Blume–Emery–Griffiths model on the ABC-stacked kagome lattice, with J₁, J₂, J₃, K₁ and D

The infinite ABC-stacked kagome lattice has sites (3,0,0), (1,1,0), (0,1,1), repeated with periods (2,0,1), (0,2,−1) and (−2,2,1), with metric R² = x² + xy + y² + 4z². Each site has a spin S = 0 or ±1, and H = Σ J SᵢSⱼ + Σ K Sᵢ²Sⱼ² + Σ D Sᵢ², counting each pair once, with couplings labelled by symmetry class.

class | R² | example | pairs per site
1 | 3 | (3,0,0) to (1,1,0) | 2
2 | 5 | (1,1,0) to (0,1,1) | 2
3 | 8 | (−2,1,0) to (0,1,1) | 2

Bound the ground-state energy per site, E₀, for (J₁, J₂, J₃, K₁, D) = (8, −3, −2, −4, 1), (10, −6, −4, 6, 5) and (3, 2, 1, −3, −1).

With spatial averages Q = ⟨S²⟩, C = ⟨SᵢSⱼ⟩ and X = ⟨Sᵢ²Sⱼ²⟩, the energy per site is E = 2J₁C₁ + 2J₂C₂ + 2J₃C₃ + 2K₁X₁ + DQ. An inequality that holds in every state of a small cluster can be averaged over all the cluster's symmetry images. That makes it a linear constraint on these moments in any configuration, periodic or not. Below, a, b, c, … are the values on a cluster's sites, in order, and brackets give the classes of their pairs. Each step adds a constraint that the last optimum violates, and minimizes E again. The steps were picked from a wider search, with the final certificate known.

For (8, −3, −2, −4, 1), E = Q + 16C₁ − 6C₂ − 4C₃ − 8X₁. Term by term, E ≥ −34 at the moments (Q, C₁, C₂, C₃, X₁) = (0, −1, 1, 1, 1).
On the pair a (−2,1,0), b (0,1,1) [in class 3], the integer N = a−b has ⟨N⟩ = 0 and ⟨N²⟩ = 2Q − 2C₃, so N(N−1) ≥ 0 gives L₁ = Q − C₃ ≥ 0. It was −1 at the last optimum; now linear programming gives E ≥ −33 at (1, −1, 1, 1, 1).
On the right triangle a (2,−1,0), b (1,1,0), c (0,1,1) [ab in class 1; bc in 2; ac in 3], (a+b−2c)(a+b−2c−1) ≥ 0 gives L₂ = 3Q + C₁ − 2C₂ − 2C₃ ≥ 0. It was −2; now E ≥ −29 at (1, −1, 1, 0, 1).
On (1,1,0), (0,1,1), (1,2,1) [bc in 1; ab, ac in 2], (b+c−2a)(b+c−2a−1) ≥ 0 gives L₃ = 3Q + C₁ − 4C₂ ≥ 0. It was −2; now E ≥ −28 at (1, −1, 1/2, 1/2, 1).
On (2,−1,0), (3,0,0), (1,1,0) [all pairs in class 1], 2a² + 2b² + 2c² + 3ab + 3ac + 3bc − a²b² − a²c² − b²c² ≥ 0 in all 3³ states, so L₄ = 2Q + 3C₁ − X₁ ≥ 0. It was −2; now E ≥ −19 at (1, −1/3, 2/3, 2/3, 1).
On the sites of L₂, a² + b² + ab − ac − bc − a²b² ≥ 0 in all 3³ states, so L₅ = 2Q + C₁ − C₂ − C₃ − X₁ ≥ 0. It was −2/3; now E ≥ −49/3 at (1, −1/3, 2/3, 0, 1).
On the sites of L₃, b² + c² − ab − ac + bc − b²c² ≥ 0 in all 3³ states, so L₆ = 2Q + C₁ − 2C₂ − X₁ ≥ 0. It was −2/3; now E ≥ −81/5 at (1, −3/5, 3/5, 3/5, 1/5).
On (3,0,0), (1,1,0) [in class 1], −a² − b² + a²b² ≥ −1 in all 3² states, so L₇ = 1 − 2Q + X₁ ≥ 0. It was −4/5; now E ≥ −47/3 at (1, −1/3, 1/3, 1/3, 1).
The certificate is E + 47/3 = (11/3)L₄ + 4L₅ + L₆ + (2/3)L₇ + 15(1 − Q), in which no term is negative. From above, a search of periodic cells suggests S = −1 where y ≡ 1 mod 4; otherwise S = +1 (6-site cell). Per cell SᵢSⱼ sums to −4 over 12, 4 over 12 and 4 over 12 pairs, which matches the optimum, so E₀ = −47/3.
Relative to the ordering energy (a uniformly random configuration’s energy minus this one’s), −26/9 + 47/3 = 115/9, the gap went 143%, 136%, 104%, 97%, 26%, 5.2%, 4.2%, 0, and dropping one constraint reopens it to 57% (L₄), 21% (L₅), 5.2% (L₆) or 4.2% (L₇). For general couplings the multipliers are (2J₁ + J₂ + J₃)/3 on L₄, −2J₃ on L₅, J₃ − J₂ on L₆, (2J₁ − 2J₂ − 2J₃ + 6K₁)/3 on L₇ and −4K₁ − D on (1 − Q). Varying K₁ alone, the proof holds for −13/3 ≤ K₁ ≤ −1/4.

For (10, −6, −4, 6, 5), E = 5Q + 20C₁ − 12C₂ − 8C₃ + 12X₁. With L₁ to L₇, E ≥ −10 at (1/2, −1/3, 7/24, 7/24, 0).
On the sites of L₇, ab + a²b² ≥ 0 in all 3² states, so L₈ = C₁ + X₁ ≥ 0. It was −1/3; now E ≥ −33/5 at (3/5, −1/5, 2/5, 2/5, 1/5).
On the rectangle a (2,−1,0), b (1,1,0), c (1,−1,1), d (0,1,1) [ab, cd in 1; ac, bd in 2; ad, bc in 3], N = c+d−a−b has ⟨N⟩ = 0 and ⟨N²⟩ = 4Q + 4C₁ − 4C₂ − 4C₃, so N(N−1) ≥ 0 gives L₉ = Q + C₁ − C₂ − C₃ ≥ 0. It was −2/5; now E ≥ −17/5 at (3/5, −1/5, 2/5, 0, 1/5).
On the sites of L₄, −a² − b² − c² + a²b² + a²c² + b²c² ≥ −1 in all 3³ states, so L₁₀ = 1 − 3Q + 3X₁ ≥ 0. It was −1/5; now E ≥ −10/3 at (2/3, −1/3, 1/3, 0, 1/3).
The certificate is E + 10/3 = 2L₆ + 3L₇ + 10L₈ + 8L₉ + (1/3)L₁₀. Take S = −1 where y ≡ 1 mod 4; S = +1 for 3; otherwise S = 0 (6-site cell). Per cell SᵢSⱼ sums to −4 over 12, 4 over 12 and 0 over 12 pairs, which matches the optimum, so E₀ = −10/3.
Relative to the ordering energy, 26/3 + 10/3 = 12, the gap went 56%, 27%, 0.56%, 0, and dropping one constraint reopens it to 2.8% (L₆), 9.3% (L₈), 22% (L₉) or 0.56% (L₁₀). Dropping just L₇ costs nothing. As X₁ = 1/3 − L₇ + (2/3)L₁₀, any configuration within ε of E₀ has 1/3 − (1/3)ε ≤ X₁ ≤ 1/3 + 2ε.

For (3, 2, 1, −3, −1), E = −Q + 6C₁ + 4C₂ + 2C₃ − 6X₁. With L₁ to L₁₀, E ≥ −15 at (1, −1/3, −1, −1, 1).
On the sites of L₂, a² + b² + ab + ac + bc − a²b² ≥ 0 in all 3³ states, so L₁₁ = 2Q + C₁ + C₂ + C₃ − X₁ ≥ 0. It was −4/3; now E ≥ −37/3 at (1, −1/3, −1, 1/3, 1).
On the sites of L₃, b² + c² + ab + ac + bc − b²c² ≥ 0 in all 3³ states, so L₁₂ = 2Q + C₁ + 2C₂ − X₁ ≥ 0. It was −4/3; now E ≥ −11 at (1, −1/3, −1/3, −1/3, 1).
The certificate is E + 11 = L₄ + 2L₁₁ + L₁₂ + 9(1 − Q) + 2(1 − X₁). Take S = −1 at (1,1,0), (0,3,0), (−1,0,1), (0,1,1), (3,1,1), (1,0,2); otherwise S = +1, with periods (4,−2,0), (0,2,2), (2,4,−1) (12-site cell). Per cell SᵢSⱼ sums to −8 over 24, −8 over 24 and −8 over 24 pairs, which matches the optimum, so E₀ = −11.
Relative to the ordering energy, −10/3 + 11 = 23/3, the gap went 52%, 17%, 0, and dropping one constraint reopens it to 26% (L₄), 17% (L₁₁) or 17% (L₁₂). The simpler choice of S = −1 where y + z ≡ 0 mod 2; otherwise S = +1 (6-site cell) has moments (1, −1/3, 1/3, −1, 1), so the certificate's nonzero term is L₁₂ = 4/3, and it lies 4/3 above the lower bound.

The searches whose results were kept took 0.5 s.